Electron capture from He⁺ (n = 3) into Al¹²⁺ (n = 13)

An electron in ℝ³ has H = −½Δ − 13/r_A − 2/r_B in atomic units, with A and B fixed R apart. In ξ = (r_A+r_B)/R and η = (r_B−r_A)/R, the level 15tσ of AlHe¹⁴⁺ has axial angular momentum m = 0, no node in ξ and 14 nodes in η, and 16uσ has one more in η (the names are those of the united atom). How close do their energies E come for 35 ≤ R ≤ 50?

Bounds are rounded outwards (lower ones down, upper ones up). Percentages and the tables' bounds on the gap come from the printed numbers.

A's n = 13 parabolic state with n₁ = 0, n₂ = 12 has E ≈ −1/2 − 2/R − 36/R² − 696/R³, and B's n = 3 state with n₂ = 2 has E ≈ −2/9 − 13/R − 117/(2R²) − 234/R³. To order 1/R these uncertified curves meet at 11/(5/18) = 39.6, and with all their terms at 40.6. Their combinations have 12 + 2 = 14 or 15 nodes in η.

With E = −2p²/R², 2r_Ar_B(H−E) is the sum of X = −∂(ξ²−1)∂ + p²(ξ²−1) − 15Rξ on ξ > 1 and Y = −∂(1−η²)∂ + p²(1−η²) − 11Rη on |η| < 1. Both levels use X's lowest eigenvalue α, with Y's 15th or 16th β. Those never coincide, so 15tσ and 16uσ can't cross. As α + β grows with p and vanishes at a level, the level is above a trial energy exactly when α + β > 0 there. On Laguerre and Legendre series, X and Y are diagonal plus a sum of squares. Dropping the squares beyond a cut gives exact floors under α and β, and zeroing the coefficients beyond it gives ceilings.
At R = 40.5 and p = 22, 15tσ has α ≤ −578 and β ≤ 574, so α + β ≤ −4, and 16uσ has α ≥ −579 and β ≥ 580, so α + β ≥ 1. In Y, 484.0(1−η²) − 445.5η crests at η = −0.46 with the value 586.5, 13.3 above 15tσ's β ≈ 573.2, so the electron has to tunnel from B to A.

At 40.5, cuts at N Laguerre and L Legendre terms give:
N | L | 15tσ | 16uσ | apart by at least | time
3 | 24 | [−1.53, −0.56] | [−1.47, −0.51] | overlap | 20 ms
3 | 27 | [−1.05, −0.58] | [−0.87, −0.54] | overlap | 20 ms
3 | 30 | [−0.782, −0.592] | [−0.675, −0.574] | overlap | 20 ms
3 | 33 | [−0.608, −0.597] | [−0.593, −0.584] | 0.004 | 20 ms
4 | 36 | [−0.5995, −0.5989] | [−0.5867, −0.5863] | 0.0122 | 30 ms
4 | 39 | [−0.5991, −0.5990] | [−0.5865, −0.5863] | 0.0125 | 20 ms

From 35 to 50 the two trade places. The last column has each one's probability (uncertified) of being on B's side of the crest in Y's potential.
R | 15tσ | 16uσ | gap ≤ | on B
35 | [−0.660, −0.659] | [−0.615, −0.614] | 0.046 | 0.67, 0.28
39 | [−0.613, −0.612] | [−0.597, −0.596] | 0.017 | 0.50, 0.44
40.5 | [−0.59905, −0.59904] | [−0.58640, −0.58639] | 0.0127 | 0.23, 0.70
42 | [−0.590, −0.589] | [−0.574, −0.573] | 0.017 | 0.05, 0.89
45 | [−0.578, −0.577] | [−0.548, −0.547] | 0.031 | <0.01, 0.95
50 | [−0.565, −0.564] | [−0.511, −0.510] | 0.055 | <0.01, 0.97

A table says nothing between its rows, but the product RE falls as R grows, by the virial theorem. So on a stretch [x, y] the gap is at least (y × 16uσ's floor at y − x × 15tσ's ceiling at x)/y. For instance,
on [46, 50], (46×0.574 − 50×0.511)/50 ≥ 0.0170;
on [43.8, 46], (43.8×0.581 − 46×0.54)/46 ≥ 0.0132;
on [42.5, 43.8], (42.5×0.587 − 43.8×0.558)/43.8 ≥ 0.0115;
on [40.54, 41.04], (40.54×0.5987 − 41.04×0.5822)/41.04 ≥ 0.00920;
on [40.03, 40.54], (40.03×0.6028 − 40.54×0.5861)/40.54 ≥ 0.00911;
on [39.4, 40.03], (39.4×0.6086 − 40.03×0.5898)/40.03 ≥ 0.00922;
on [36.7, 38.44], (36.7×0.638 − 38.44×0.6)/38.44 ≥ 0.00912;
on [35, 36.7], (35×0.659 − 36.7×0.608)/36.7 ≥ 0.0204.
11 stretches prove a gap of at least 0.00800, 22 stretches (0.6 s) prove 0.0115, and 46 stretches (1.3 s) prove 0.0124. So the least gap is in [0.0124, 0.0127], which fixes it to 2.4%; its top end is 5.7% of He⁺'s n = 3 binding energy.

The slopes of the two series differ by 11/R² + 45/R³ − 1386/R⁴ = 0.00687 at R = 40.5. With that, Landau–Zener theory (no bound) gives even odds of capture in one passage at the radial speed π(0.0127)²/(2 ln 2 × 0.00687) = 0.053.